Density-matrix bounds for AsH₂⁻ as its As–H bonds stretch, (8e, 6o)

The model geometry is C2v, with these bond lengths in Å: each As–H 1.55. Angle: H1–As–H2 90°. From there As–H1 and As–H2 are set to r = 1.3, 1.55, 1.9, 2.2, 2.6, 3.1 and 3.9 Å, the pieces moving rigidly. At each point H is the Coulomb Hamiltonian of 8 electrons in the 6 natural orbitals of a ¹A₁ CASSCF/def2-SVP solution, with 14 inner orbitals (7 a₁, 1 a₂, 3 b₁, 3 b₂) kept full. This finite model is defined by its integrals in double precision, and its lower bounds say nothing about the continuum.

Orbitals at 1.55 Å (C2v labels; main atomic weights):
1 (b₁): As 4pπ
2 (a₁): on As; As 4s 84%, H 1s 11%
3 (a₁): σ(As–H); As 4p 57%, H 1s 41%
4 (b₂): σ(As–H); H 1s 57%, As 4p 42%
5 (b₂): σ*(As–H); As 4p 58%, H 1s 42%
6 (a₁): σ*(As–H); H 1s 45%, As 4p 38%

E(r) is H's lowest singlet eigenvalue, in millihartree (mEh) from −2235.049 hartree. The correlation energy will mean its depth below the restricted Hartree–Fock solution of H that is reached from Φ, the closed-shell determinant of these orbitals with most weight in that state. How do the lower bounds hold up along this path, and do MP2 or coupled cluster fall below them?

Energy bounds are rounded outwards (lower ones down, upper ones up), and MP2, CCSD and CCSD(T) energies towards E. The bounds' gaps, and the percentages that follow, come from the printed numbers.

⟨H⟩ is linear in the one- and two-electron density matrices (the moments), so its minimum under conditions that every state obeys is a lower bound, here certified in interval arithmetic. The minimizing moments are called the optimum. With annihilators a, occupations n = a†a and their total N, ⟨B†B⟩ ≥ 0 for any linear combination B of monomials aa (D), a†a† (Q) or a†a (G). For aaa (T1) or a†aa (T2), the three-electron terms cancel in ⟨B†B + BB†⟩ ≥ 0. The moments are spin-invariant, and obey the sum rules ⟨X(N − 8)⟩ = ⟨XS_z⟩ = 0 for X = 1 or a†a.

Full CI gives the trial state Ψ (¹A₁), which is numerically exact, so the gaps below are the lower bounds' own slack.
r | natural occupations | weight of Φ | correlation energy | E ≤
1.3 Å | 2.00 2.00 1.99 1.98 0.02 0.01 | 0.98 | 26.2 | 25.409
1.55 Å | 2.00 2.00 1.97 1.97 0.03 0.03 | 0.97 | 33.8 | −33.915
1.9 Å | 2.00 2.00 1.94 1.93 0.07 0.06 | 0.94 | 50.4 | −0.790
2.2 Å | 2.00 2.00 1.89 1.89 0.12 0.11 | 0.89 | 68.7 | 46.669
2.6 Å | 2.00 2.00 1.79 1.79 0.22 0.21 | 0.80 | 98.4 | 100.360
3.1 Å | 2.00 2.00 1.61 1.60 0.40 0.39 | 0.64 | 145 | 143.009
3.9 Å | 2.00 2.00 1.26 1.26 0.74 0.74 | 0.36 | 231 | 168.566

Lower bounds, with each gap as a share of the correlation energy:
r | DQ | DQG | DQG+T1 | DQG+T1+T2
1.3 Å | 7.00 (70%) | 24.287 (4.3%) | 24.863 (2.1%) | 25.405 (0.015%)
1.55 Å | −45.55 (34%) | −34.899 (2.9%) | −34.405 (1.4%) | −33.919 (0.012%)
1.9 Å | −24.4 (47%) | −2.458 (3.3%) | −1.547 (1.5%) | −0.799 (0.018%)
2.2 Å | 11.5 (51%) | 44.35 (3.4%) | 45.627 (1.5%) | 46.643 (0.038%)
2.6 Å | 44.8 (56%) | 96.86 (3.6%) | 98.713 (1.7%) | 100.255 (0.11%)
3.1 Å | 35.2 (74%) | 137.95 (3.5%) | 140.67 (1.6%) | 142.709 (0.21%)
3.9 Å | 8.3 (69%) | 165.30 (1.4%) | 167.603 (0.42%) | 168.426 (0.061%)
mean seconds | 0.05 | 0.09 | 0.1 | 0.5

Next is the DQG optimum, uncertified. An eigenvalue is the least value of a condition's mean square over B with coefficients of norm 1 (– if above −10⁻⁵). At 3.9 Å another singlet is so close that the optimum may resemble a mixture of states.
r | DQG gap | largest difference from Ψ's occupations | T1 eigenvalue | T2 eigenvalue | gap closed by T1
1.3 Å | 1.122 | 0.0014 | −0.00099 | −0.0022 | 51%
1.55 Å | 0.984 | 0.0022 | −0.00097 | −0.0024 | 50%
1.9 Å | 1.668 | 0.0049 | −0.0021 | −0.0048 | 55%
2.2 Å | 2.319 | 0.0075 | −0.0048 | −0.010 | 55%
2.6 Å | 3.50 | 0.013 | −0.014 | −0.029 | 53%
3.1 Å | 5.059 | 0.022 | −0.032 | −0.062 | 54%
3.9 Å | 3.266 | 0.088 | −0.067 | −0.12 | 71%

At 1.55 Å, Ψ has the leading weights |222200⟩ 0.970, |221111⟩ 0.012, |222020⟩ 0.0059 (digits are occupations of that point's natural orbitals, in order). The DQG optimum violates T2, for example on orbitals 3, 4 [σ(As–H)] and 5, 6 [σ*(As–H)]. Take B₁ = a†₅↓a₆↑a₄↓ and B₂ = a†₆↓a₆↑a₃↓ (braces are anticommutators).
rounded mean of | Ψ | DQG
{B₁†, B₁} = n₄↓(1−n₅↓)n₆↑ + (1−n₄↓)n₅↓(1−n₆↑) = n₅↓ − n₄↓n₅↓ + n₄↓n₆↑ − n₅↓n₆↑ | 0.0098 | 0.0106
{B₂†, B₂} = n₃↓n₆↑(1−n₆↓) + (1−n₃↓)(1−n₆↑)n₆↓ | 0.0059 | 0.0043
{B₁†, B₂} = −[n₆↑ + (1−n₆↑)]a†₄↓a†₆↓a₅↓a₃↓ = −a†₄↓a†₆↓a₅↓a₃↓ | −0.0072 | −0.0075
In the last column the cross term's size exceeds the Cauchy–Schwarz limit √(0.0106×0.0043) = 0.0068. For B = B₁ + 2B₂, ⟨B†B + BB†⟩ = 0.0106 + 4×0.0043 − 4×0.0075 = −0.0022, against 0.0046 in Ψ. Alone, this 2×2 block gives E ≥ −34.853, closing 4.7% of the gap.

That optimum also violates T1, for example on orbitals 3, 4 [σ(As–H)] and 6 [σ*(As–H)]. Take B₁ = a₆↑a₄↓a₄↑ and B₂ = a₆↑a₃↓a₃↑.
rounded mean of | Ψ | DQG
{B₁†, B₁} = n₄↑n₄↓n₆↑ + (1−n₄↑)(1−n₄↓)(1−n₆↑) = 1 − n₄↑ − n₄↓ − n₆↑ + n₄↑n₄↓ + n₄↑n₆↑ + n₄↓n₆↑ | 0.00977 | 0.01079
{B₂†, B₂} = n₃↑n₃↓n₆↑ + (1−n₃↑)(1−n₃↓)(1−n₆↑) | 0.00705 | 0.00428
{B₁†, B₂} = [n₆↑ + (1−n₆↑)]a†₄↑a†₄↓a₃↓a₃↑ = a†₄↑a†₄↓a₃↓a₃↑ | 0.00751 | 0.00741
In the last column the cross term's size exceeds the Cauchy–Schwarz limit √(0.01079×0.00428) = 0.00680. For B = B₁ − 2B₂, ⟨B†B + BB†⟩ = 0.01079 + 4×0.00428 − 4×0.00741 = −0.00173, against 0.00793 in Ψ. Alone, this 2×2 block gives E ≥ −34.854, closing 4.6% of the gap.

At 3.1 Å, where the DQG gap is largest in mEh, Ψ has the leading weights |222200⟩ 0.637, |221111⟩ 0.154, |222020⟩ 0.074. The DQG optimum violates T2, for example on orbitals 3 [σ(As–H)] and 5, 6 [σ*(As–H)]. Take B₁ = a†₆↓a₅↑a₃↑ and B₂ = a†₅↓a₆↑a₃↑.
rounded mean of | Ψ | DQG
{B₁†, B₁} = n₃↑n₅↑(1−n₆↓) + (1−n₃↑)(1−n₅↑)n₆↓ = n₆↓ + n₃↑n₅↑ − n₃↑n₆↓ − n₅↑n₆↓ | 0.147 | 0.154
{B₂†, B₂} = n₃↑(1−n₅↓)n₆↑ + (1−n₃↑)n₅↓(1−n₆↑) | 0.029 | 0.000
{B₁†, B₂} = −[n₃↑ + (1−n₃↑)]a†₅↑a†₅↓a₆↓a₆↑ = −a†₅↑a†₅↓a₆↓a₆↑ | −0.065 | −0.068
In the last column B₂ has a mean square of about zero, which by Cauchy–Schwarz leaves no room for such a cross term. For B = B₁ + 2B₂, ⟨B†B + BB†⟩ = 0.154 + 4×0.000 − 4×0.068 = −0.118, against 0.003 in Ψ. Alone, this 2×2 block gives E ≥ 138.54, closing 12% of the gap.

That optimum also violates T1, for example on orbitals 4 [σ(As–H)] and 5, 6 [σ*(As–H)]. Take B₁ = a₆↓a₆↑a₄↑ and B₂ = a₅↓a₅↑a₄↑.
rounded mean of | Ψ | DQG
{B₁†, B₁} = n₄↑n₆↑n₆↓ + (1−n₄↑)(1−n₆↑)(1−n₆↓) = 1 − n₄↑ − n₆↑ − n₆↓ + n₄↑n₆↑ + n₄↑n₆↓ + n₆↑n₆↓ | 0.147 | 0.157
{B₂†, B₂} = n₄↑n₅↑n₅↓ + (1−n₄↑)(1−n₅↑)(1−n₅↓) | 0.029 | 0.004
{B₁†, B₂} = [n₄↑ + (1−n₄↑)]a†₆↑a†₆↓a₅↓a₅↑ = a†₆↑a†₆↓a₅↓a₅↑ | 0.065 | 0.068
In the last column the cross term's size exceeds the Cauchy–Schwarz limit √(0.157×0.004) = 0.025. For B = B₁ − 2B₂, ⟨B†B + BB†⟩ = 0.157 + 4×0.004 − 4×0.068 = −0.099, against 0.003 in Ψ. Alone, this 2×2 block gives E ≥ 138.35, closing 7.9% of the gap.

At 3.9 Å, Ψ has the leading weights |222200⟩ 0.360, |221111⟩ 0.229, |222020⟩ 0.154. The DQG optimum violates T1, for example on orbitals 3 [σ(As–H)] and 5, 6 [σ*(As–H)]. Take B₁ = a₅↓a₅↑a₃↑ and B₂ = a₆↓a₆↑a₃↑.
rounded mean of | Ψ | DQG
{B₁†, B₁} = n₃↑n₅↑n₅↓ + (1−n₃↑)(1−n₅↑)(1−n₅↓) = 1 − n₃↑ − n₅↑ − n₅↓ + n₃↑n₅↑ + n₃↑n₅↓ + n₅↑n₅↓ | 0.307 | 0.218
{B₂†, B₂} = n₃↑n₆↑n₆↓ + (1−n₃↑)(1−n₆↑)(1−n₆↓) | 0.005 | −0.014
{B₁†, B₂} = [n₃↑ + (1−n₃↑)]a†₅↑a†₅↓a₆↓a₆↑ = a†₅↑a†₅↓a₆↓a₆↑ | 0.037 | 0.094
The last column's −0.014 for B₂ is already impossible, and the cross term makes it worse. For B = B₁ − 2B₂, ⟨B†B + BB†⟩ = 0.218 − 4×0.014 − 4×0.094 = −0.214, against 0.179 in Ψ. Alone, this 2×2 block gives E ≥ 165.54, closing 7.3% of the gap.

MP2, CCSD (iterated from the CISD amplitudes) and CCSD(T) are floating-point values for the same H, on the restricted Hartree–Fock solution that Φ relaxes to. A value below a lower bound is marked with the first rung that shows it. Unmarked values lie above E.
r | HOMO–LUMO gap (hartree) | MP2 | CCSD | CCSD(T)
1.3 Å | 0.69 | 33.1 | 25.457 | 25.422
1.55 Å | 0.60 | −22.4 | −33.871 | −33.904
1.9 Å | 0.47 | 19.0 | −0.737 | −0.789
2.2 Å | 0.40 | 75.8 | 46.695 | 46.594 < DQG+T1+T2
2.6 Å | 0.34 | 144.3 | 100.00 < DQG+T1+T2 | 99.80 < DQG+T1+T2
3.1 Å | 0.29 | 207.2 | 140.0 < DQG+T1 | 139.9 < DQG+T1
3.9 Å | 0.19 | 250.7 | 150.2 < DQG | 153.0 < DQG
CCSD(T) is below this H's exact energy at 2.2 Å, 2.6 Å, 3.1 Å and 3.9 Å, at 3.9 Å by at least 168.426 − 153.0 = 15.426 mEh (6.7% of the correlation energy). CCSD is below this H's exact energy at 2.6 Å, 3.1 Å and 3.9 Å, at 3.9 Å by at least 168.426 − 150.2 = 18.226 mEh (7.9% of the correlation energy).

One point's lower bound and another's upper bound enclose E(3.9 Å) − E(1.55 Å), which the trial energies put at 202.481.
conditions | at least | at most | width over that
DQG | 165.30 − (−33.915) = 199.215 | 168.566 − (−34.899) = 203.465 | 2.1%
DQG+T1 | 167.603 − (−33.915) = 201.518 | 168.566 − (−34.405) = 202.971 | 0.72%
DQG+T1+T2 | 168.426 − (−33.915) = 202.341 | 168.566 − (−33.919) = 202.485 | 0.071%
DQ proves that 1.55 Å is the lowest of these points in this orbital space.